Low levels of a Cornell potential with a softened coupling for bottomonium, bounded by tangent power laws

In the continuum in three dimensions, H = −0.2∇² + V(r), in GeV and GeV⁻¹, for two quarks of mass 5, with V(r) = −0.6(1 − e^(−r))/r + 0.16r. A level (n,ℓ) has n radial nodes and angular momentum ℓ. Bound (0,0), (0,1), (1,0), (0,2), (1,1), (2,0), (0,4), (2,1) and (1,3), with errors relative to each level's kinetic energy.

Bounds are rounded outwards (lower ones down, upper ones up). Errors and gaps come from the printed numbers.

Here V′ = 0.16 + 0.6(1 − e^(−r))/r² − 0.6e^(−r)/r is positive, and V″ = 0.6(2 + 2r + r²)e^(−r)/r³ − 1.2/r³. If V is a convex function of h(r), each tangent c + a h lies below V and bounds every level from below, by min–max. Concavity gives upper bounds. Any contact radius t is valid. The tables round the best t, and give the tangent's a and c, the level in the potential a h, and the bound that results. Errors are measured from the middle of the node count's intervals, in the last table.

For h = −1/r, rV″ + 2V′ = 0.32 + 0.6e^(−r) is positive, so V is convex in h. Then a = 0.04(15 + 4t²) − 0.6(1 + t)e^(−t) and c = 0.32t − 0.6e^(−t). The Coulomb levels give E ≥ c − 1.25a²/N², with N = n + ℓ + 1. This is best where t³V′ = 0.04t(15 + 4t²) − 0.6t(1 + t)e^(−t) equals 0.4N².
level | N | t | a | c | level of a h | lower | error
(0,0) | 1 | 1.09 | 0.3685 | 0.1471 | −0.1697 | −0.023 | 54%
(0,1) | 2 | 1.84 | 0.8711 | 0.4935 | −0.2371 | 0.256 | 29%
(1,0) | 2 | 1.84 | 0.8711 | 0.4935 | −0.2371 | 0.256 | 76%
(0,2) | 3 | 2.5 | 1.4276 | 0.7507 | −0.2831 | 0.467 | 20%
(1,1) | 3 | 2.5 | 1.4276 | 0.7507 | −0.2831 | 0.467 | 54%
(2,0) | 3 | 2.5 | 1.4276 | 0.7507 | −0.2831 | 0.467 | 82%
(0,4) | 5 | 3.7 | 2.7207 | 1.1692 | −0.3701 | 0.799 | 12%
(2,1) | 4 | 3.1 | 2.0268 | 0.9650 | −0.3209 | 0.644 | 65%
(1,3) | 5 | 3.7 | 2.7207 | 1.1692 | −0.3701 | 0.799 | 34%

For h = r², rV″ − V′ = −1.8/r² − 0.16 + (1.8/r² + 1.8/r + 0.6)e^(−r) is negative, so V is concave in h. Then a = 0.02(15 + 4t²)/t³ − 0.3(1 + t)e^(−t)/t³ and c = −0.9/t + 0.08t + (0.9/t + 0.3)e^(−t). The oscillator gives E ≤ c + M√(0.2a), with M = 4n + 2ℓ + 3. This is best where t³V′ = 0.04t(15 + 4t²) − 0.6t(1 + t)e^(−t) equals 0.1M².
level | M | t | a | c | level of a h | upper | error
(0,0) | 3 | 1.48 | 0.09435 | −0.2830 | 0.4121 | 0.130 | 26%
(0,1) | 5 | 2.2 | 0.054548 | −0.1545 | 0.5222 | 0.368 | 16%
(1,0) | 7 | 2.8 | 0.03908 | −0.0596 | 0.6189 | 0.560 | 30%
(0,2) | 7 | 2.8 | 0.03908 | −0.0596 | 0.6189 | 0.560 | 11%
(1,1) | 9 | 3.4 | 0.03004 | 0.0261 | 0.6976 | 0.724 | 24%
(2,0) | 11 | 4 | 0.02426 | 0.1046 | 0.7662 | 0.871 | 29%
(0,4) | 11 | 4 | 0.02426 | 0.1046 | 0.7662 | 0.871 | 6.6%
(2,1) | 13 | 4.5 | 0.02087 | 0.1656 | 0.8399 | 1.006 | 26%
(1,3) | 13 | 4.5 | 0.02087 | 0.1656 | 0.8399 | 1.006 | 16%

For h = √r, rV″ + V′/2 = −0.9/r² + 0.08 + (0.9/r² + 0.9/r + 0.6)e^(−r) is positive, so V is convex in h. Then a = 0.08(15 + 4t²)/t^(3/2) − 1.2(1 + t)e^(−t)/t^(3/2) and c = −1.8/t − 0.16t + (1.8/t + 1.2)e^(−t). By scaling, E ≥ c + 0.2ε(5a)^(4/5), where ε is a node-count bound for −∇² + √r.
level | ε | t | a | c | level of a h | lower | error
(0,0) | 1.8333 | 1.33 | 0.669285 | −0.890872 | 0.963670 | 0.0727 | 4.0%
(0,1) | 2.3004 | 2 | 0.704559 | −0.93580 | 1.25992 | 0.3241 | 1.7%
(1,0) | 2.5506 | 2.5 | 0.72233 | −0.9624 | 1.4251 | 0.462 | 4.4%
(0,2) | 2.6575 | 2.7 | 0.729036 | −0.97322 | 1.49582 | 0.5226 | 1.3%
(1,1) | 2.8543 | 3.1 | 0.74267 | −0.9964 | 1.6306 | 0.634 | 3.3%
(2,0) | 3.0511 | 3.5 | 0.75703 | −1.0225 | 1.7699 | 0.747 | 5.0%
(0,4) | 3.2123 | 3.9 | 0.772302 | −1.05191 | 1.89344 | 0.8415 | 1.1%
(2,1) | 3.2858 | 4 | 0.77626 | −1.0598 | 1.9447 | 0.884 | 4.8%
(1,3) | 3.3575 | 4.2 | 0.78435 | −1.0762 | 2.0037 | 0.927 | 3.1%

For h = r, V″ = 0.6(2 + 2r + r²)e^(−r)/r³ − 1.2/r³ is negative, so V is concave in h. Then a = 0.6/t² + 0.16 + (−0.6/t² − 0.6/t)e^(−t) and c = 0.6(2 + t)e^(−t)/t − 1.2/t. By scaling, E ≤ c + 0.2ε(5a)^(2/3), where ε is a node-count bound for −∇² + r.
level | ε | t | a | c | level of a h | upper | error
(0,0) | 2.3382 | 1.38 | 0.2864 | −0.4999 | 0.5941 | 0.095 | 7.6%
(0,1) | 3.3613 | 2.1 | 0.2444 | −0.4280 | 0.7684 | 0.341 | 5.0%
(1,0) | 4.088 | 2.6 | 0.22503 | −0.3827 | 0.8845 | 0.502 | 9.5%
(0,2) | 4.2482 | 2.7 | 0.22184 | −0.37425 | 0.91042 | 0.5362 | 3.3%
(1,1) | 4.8845 | 3.2 | 0.20856 | −0.3353 | 1.0046 | 0.670 | 7.6%
(2,0) | 5.5206 | 3.7 | 0.198735 | −0.3015 | 1.0995 | 0.798 | 9.0%
(0,4) | 5.7945 | 3.9 | 0.195535 | −0.28932 | 1.14159 | 0.8523 | 1.7%
(2,1) | 6.2077 | 4.2 | 0.19136 | −0.2724 | 1.2055 | 0.934 | 7.7%
(1,3) | 6.3322 | 4.3 | 0.19012 | −0.2671 | 1.2244 | 0.958 | 4.4%

A validated node count gives the true levels. They are shown with the gap between the best bounds above, the uncertified kinetic energy and mean radius, and the local power 1 + rV″/V′ there:
level | E between | envelope gap | ⟨T⟩ | ⟨r⟩ | power
(0,0) | 0.08033 and 0.08034 | 12% | 0.192 | 1.40 | 0.64
(0,1) | 0.32842 and 0.32843 | 6.7% | 0.253 | 2.11 | 0.61
(1,0) | 0.4745 and 0.4746 | 14% | 0.288 | 2.65 | 0.62
(0,2) | 0.52636 and 0.52637 | 4.5% | 0.301 | 2.75 | 0.63
(1,1) | 0.6448 and 0.6449 | 11% | 0.331 | 3.23 | 0.65
(2,0) | 0.7651 and 0.7652 | 14% | 0.363 | 3.70 | 0.68
(0,4) | 0.84587 and 0.84588 | 2.8% | 0.381 | 3.89 | 0.70
(2,1) | 0.9033 and 0.9034 | 13% | 0.400 | 4.21 | 0.72
(1,3) | 0.9398 and 0.9399 | 7.6% | 0.409 | 4.29 | 0.73

Of the eight steps between these levels in order of energy, the envelopes prove (0,0) < (0,1), (0,1) < (1,0), (1,0) < (0,2), (0,2) < (1,1), (1,1) < (2,0), (2,0) < (0,4) and (0,4) < (2,1). Convexity in −1/r itself (Baumgartner–Grosse–Martin) puts (1,0) above (0,1), (1,1) above (0,2), (2,0) above (1,1) and (1,3) above (0,4), in fact by 0.15, 0.12, 0.12 and 0.094. Concavity in r² puts (1,0) below (0,2) and (2,1) below (1,3), in fact by 0.052 and 0.037.